Can HeH₇⁸⁺ as a hexagonal umbrella hold together at any size?

Nucleus 1 (charge 2) is at (0,0,0); nuclei 2–7 (charge 1) are at height z = −0.5a, a from the z axis, at azimuths 0°, 60°, …, 300°; nucleus 8 (charge 1) is at (0,0,0.6a). They are held fixed. An electron in ℝ³, at distances r₁, …, r₈ from them, has H = −½Δ − 2/r₁ − 1/r₂ − … − 1/r₈ in atomic units. Does its ground energy E(a), plus the nuclear repulsion, ever fall below He⁺'s −2? If the charges are multiplied by t, below which t* does some size fall under the scaled atom's −2t²?

Bounds are rounded outwards (lower ones down, upper ones up), with coefficients of −1/a² rounded up and sizes after "up to" rounded down. The gap comes from the printed bounds.

The point group C₆v makes the sites within {2–7} equivalent. The repulsion is u/a with u = 2/0.6 + 6/1 + 12/1.12 + 6/1.49 + 6/1.73 + 3/2, which with exact distances is between 29 and 29.1. So HeH₇⁸⁺ can be bound only where B = a(−2 − E) exceeds u.

Large a. For any vector field F, ‖∇ψ + Fψ‖² ≥ 0 shows that E is above the least value of W = potential + ½div F − ½F². Take F radial, of size Z(1 − r²/(0.3a)²), within 0.3a of each nucleus Z, and zero elsewhere. There the other charges Z′, at distances xa, attract by at most Φ/a + Gr/a², with Φ = Σ Z′/x and G = Σ Z′/(x(x − 0.3)). So W ≥ −Z²/2 − Φ/a − Gr/a² + (Z²r²/2 − 2Zr)/(0.3a)². Minimizing over r leaves −Z²/2 − Φ/a − (2 + 0.09G/Z)²/(0.18a²). Outside, W is harmonic, and it jumps up on leaving a sphere, so it is no lower. With exact distances and Φ and G rounded up, E is above the least of these:
site 1: Φ = 1/0.6 + 6/1.12 ≈ 7.04 and G = 1/(0.6×0.3) + 6/(1.12×0.818) ≈ 12.12, giving −2 − 7.04/a − 36/a²;
site 2: Φ = 2/1 + 2/1.12 + 1/1.49 + 2/1.73 + 1/2 ≈ 6.12 and G = 2/(1×0.7) + 2/(1.12×0.818) + 1/(1.49×1.19) + 2/(1.73×1.43) + 1/(2×1.7) ≈ 6.72, giving −0.5 − 6.12/a − 37.7/a²;
site 8: Φ = 2/0.6 + 6/1.49 ≈ 7.37 and G = 2/(0.6×0.3) + 6/(1.49×1.19) ≈ 14.52, giving −0.5 − 7.37/a − 60.8/a².

Small a. E rises with a (Lieb–Simon) from the united atom's −40.5, so B ≤ u up to a = 29/38.5 ≥ 0.75. Birman–Schwinger floors carry that on. They keep 2 shells of Sturmians a site, and overstate the attraction by giving all later shells the next one's strength, 1/3:
E(0.75) ≥ −11.5 covers a ≤ 29/9.5, so up to 3.
From 3 on, the large-a formula gives B ≤ 23.2 ≤ 29. So no size of this HeH₇⁸⁺ is bound. With 1 shell the steps only get to 2.1. It takes one step with 2 shells (10 ms) and one step with 3 shells (10 ms).

Charges times t, at size a/t, have t² times the energy and t³ times the repulsion, so t* = sup B/u. (Below it the cluster beats one atom and bare nuclei, though it may still break up in other ways.) The floors below use 15 shells, or where starred Neumann bracketing with a sphere around each nucleus. Between rows E rises, and a²E lies above its chord, being a minimum of functions linear in a. That gives a ceiling on B throughout the stretch from the row before. The last column, from Gaussians, is uncertified.
a | E ≥ | B ≤ | B ≤, throughout | B ≈
0.4 | −16.12 | 5.65 | 6.45 | 5.65
0.8 | −10.22 | 6.58 | 6.58 | 6.57
1.2 | −7.725 | 6.87 | 6.88 | 6.86
1.6 | −6.366 | 6.99 | 7.01 | 6.97
2 | −5.521 | 7.05 | 7.07 | 7.02
2.4 | −4.949 | 7.08 | 7.10 | 7.03
3.2 | −4.234 | 7.15 | 7.24 | 7.04
4 | −3.814 | 7.26 | 7.31 | 7.04
4.8 | −3.547 | 7.43 | 7.45 | 7.03
6.4 | −3.244 | 7.97 | 8.02 | 7.03
8 | −3.099 | 8.80 | 8.80 | 7.03
9.6 | −3.030 | 9.89 | 9.89 | 7.03
12 | −2.791* | 9.50 | 9.99 | 7.03
16 | −2.559* | 8.95 | 9.81 | 7.03
Beyond 16, the large-a formula gives B ≤ 9.29. As a → ∞, He⁺'s 1s orbital takes B to its Φ, at least 7.03. The ceiling 9.99 comes from 9.6 ≤ a ≤ 12. So 7.03/29.1 ≤ t* ≤ 9.99/29, or t* is in [0.241, 0.345], a gap of 43% of the lower end.